Ground-state phase diagram of the hard-core lattice gas on the body-centred tetragonal lattice

The infinite body-centred tetragonal lattice consists of the integer points (x, y, z) with all three coordinates even or all odd, with metric R² = x² + y² + 3z². Each site has an occupation n = 0 or 1, and H = Σ V nᵢnⱼ − Σ μ nᵢ, counting each pair once, with couplings labelled by symmetry class. No two particles may form a pair of class 1, 2, 3 or 4.

class | R² | example | pairs per site
1 | 4 | (0,0,0) to (2,0,0) | 2
2 | 5 | (0,0,0) to (1,1,1) | 4
3 | 8 | (0,0,0) to (2,2,0) | 2
4 | 12 | (0,0,0) to (0,0,2) | 1
6 | 16 | (0,0,0) to (2,0,2), Δz = ±2 | 4
6′ | 16 | (0,0,0) to (4,0,0), Δz = 0 | 2

Bound the ground-state energy per site, E₀, for all real V₆, V₆′ and μ.

With spatial averages θ = ⟨n⟩ and P = ⟨nᵢnⱼ⟩, the energy per site is E = −μθ + 4V₆P₆ + 2V₆′P₆′. An inequality that holds in every state of a small cluster can be averaged over all the cluster's symmetry images. That makes it a linear constraint on these moments in any configuration, periodic or not. Below, a, b, c, … are the values on a cluster's sites, in order, and brackets give the classes of their pairs.

On the pair a (0,0,0), b (4,0,0) [in class 6′], L₁ = ⟨b(1−a)⟩ = θ − P₆′ ≥ 0.
On the triangle a (2,0,0), b (0,2,0), c (0,0,2) [ab excluded; ac, bc in class 6], the integer N = a+b−c has ⟨N⟩ = θ and ⟨N²⟩ = 3θ − 4P₆, so N(N−1) ≥ 0 gives L₂ = θ − 2P₆ ≥ 0.
On a (0,−2,0), b (−2,0,0), c (2,0,0), d (0,2,0), e (0,0,2) [ab, ac, bd, cd excluded; ae, be, ce, de in 6; ad, bc in 6′], N = a+b+c+d−e has ⟨N⟩ = 3θ and ⟨N²⟩ = 5θ − 8P₆ + 4P₆′, so N(N−1) ≥ 0 gives L₃ = θ − 4P₆ + 2P₆′ ≥ 0.
On a (1,1,−1), b (0,0,0), c (2,0,0), d (0,2,0), e (2,2,0), f (1,−1,1), g (−1,1,1), k (1,1,1), l (3,1,1), m (1,3,1), o (0,0,2), p (2,0,2), add these lines, whose means follow the arrows:
  m − (a + b + c + d + e + f + g + k + l) → −8θ
  2(bp + co) + af + ag + al + am → 8P₆
  gl − fm → 0, in class 6′
  bl + cg + df + dl + ef + eg − (bm + cm) − 2(mo + mp) → 0, in a further class 5, with R² = 13
Over 49 allowed states the least sum is −1, so L₄ = 1 − 8θ + 8P₆ ≥ 0.
On a (0,0,0), b (2,0,0), c (0,2,0), d (2,2,0), e (−1,−1,1), f (1,−1,1), g (−1,1,1), k (1,1,1), l (3,1,1), m (1,3,1), o (0,0,2), p (2,0,2), r (0,2,2), add:
  f + g − (a + b + c + e + k + o) → −4θ
  bo + co − (dp + dr) → 0, in class 6
  −2(fm + gl) → −4P₆′
  be + ce + ep + er − (bg + cf + fr + gp) → 0, in class 5
Over 60 allowed states the least sum is −1, so L₅ = 1 − 4θ − 4P₆′ ≥ 0.
On a (1,1,−1), b (−2,0,0), c (0,0,0), d (2,0,0), e (0,2,0), f (2,2,0), g (−1,−1,1), k (1,−1,1), l (−1,1,1), m (1,1,1), o (3,1,1), p (1,3,1), r (−2,0,2), s (0,0,2), t (2,0,2), u (0,2,2), v (2,2,2), w (1,1,3), add:
  −(a + d + f + o + p + t + v + w) − 2(b + k + r) − 3(e + u) − 4l − 5(c + s) − 6m → −40θ
  2(bs + cr + ct + cu + ds + es) + ao + ap + ow + pw → 16P₆
  −lo − 2(bd + rt) − 3kp → −8P₆′
  2(bm + mr) + eo + ou − (dp + pt) − 2(dg + gt) → 0, in class 5
  gp − go → 0, in a further class 7, with R² = 20
  2(bu + er) − 2(ag + gw) → 0, in a further class 7′, with R² = 20
  2(bp + pr) − 2(fg + gv) → 0, in a further class 8, with R² = 21
Over 249 allowed states the least sum is −6, so L₆ = 3 − 20θ + 8P₆ − 4P₆′ ≥ 0.

These, with the obvious P₆ ≥ 0 and P₆′ ≥ 0, enclose a polytope with 6 vertices. As E is linear, its least value at a vertex bounds E₀ from below.

vertex | k with Lₖ = 0 | θ | P₆ | P₆′ | E
I | 1, 2, 3 | 0 | 0 | 0 | 0
II | 2, 3, 5, 6 | 1/6 | 1/12 | 1/12 | (2V₆ + V₆′ − μ)/6
III | 3, 4, 6 | 1/6 | 1/24 | 0 | (V₆ − μ)/6
IV | 1, 2, 5 | 1/8 | 1/16 | 1/8 | (2V₆ + 2V₆′ − μ)/8
V | 1, 4, 5, 6 | 1/8 | 0 | 1/8 | (2V₆′ − μ)/8
VI | 4 | 1/8 | 0 | 0 | −μ/8

Periodic structures realize these:
I: the empty lattice.
II: particles only where 3x + 2y + 3z ≡ 0 mod 12 (6-site cell, space group C2/m).
III: particles only where x − 4y + z ≡ 0 mod 12 (6-site cell, space group P-1).
IV: particles only at (0,0,0), with periods (4,0,0), (2,0,2), (0,4,0) (8-site cell, space group Cmmm).
V: particles only at (0,0,0), with periods (4,0,0), (0,4,0), (2,2,2) (8-site cell, space group I4/mmm).
VI: particles only where 5x + y − 2z ≡ 0 mod 16 (8-site cell, space group C2/m).

As all 6 are realized, the bound is always exact. A realized vertex is a ground state wherever no adjacent vertex (in brackets) is lower:
I: 2V₆ + V₆′ ≥ μ (II), V₆ ≥ μ (III), 2V₆ + 2V₆′ ≥ μ (IV), 2V₆′ ≥ μ (V), μ ≤ 0 (VI).
II: μ ≥ 2V₆ + V₆′ (I), V₆ + V₆′ ≤ 0 (III), 2V₆′ + μ ≥ 2V₆ (IV), 2V₆′ + μ ≥ 8V₆ (V).
III: μ ≥ V₆ (I), V₆ + V₆′ ≥ 0 (II), 6V₆′ + μ ≥ 4V₆ (V), μ ≥ 4V₆ (VI).
IV: μ ≥ 2V₆ + 2V₆′ (I), 2V₆ ≥ 2V₆′ + μ (II), V₆ ≤ 0 (V).
V: μ ≥ 2V₆′ (I), 8V₆ ≥ 2V₆′ + μ (II), 4V₆ ≥ 6V₆′ + μ (III), V₆ ≥ 0 (IV), V₆′ ≤ 0 (VI).
VI: μ ≥ 0 (I), 4V₆ ≥ μ (III), V₆′ ≥ 0 (V).

The last table starts from the box in which each moment has its own range, and admits the Lₖ by cluster size. It counts the region's vertices and those that a structure realizes. The searches whose results were kept took 0.2 s, with candidate clusters and inequalities already listed.

inequalities | vertices | realized | relative volume
none | 8 | 1 | 2300
up to 2 sites | 6 | 1 | 1150
up to 3 sites | 5 | 1 | 384
up to 5 sites | 6 | 1 | 336
up to 12 sites | 6 | 4 | 1.75
up to 13 sites | 7 | 6 | 1.10
up to 18 sites | 6 | 6 | 1.00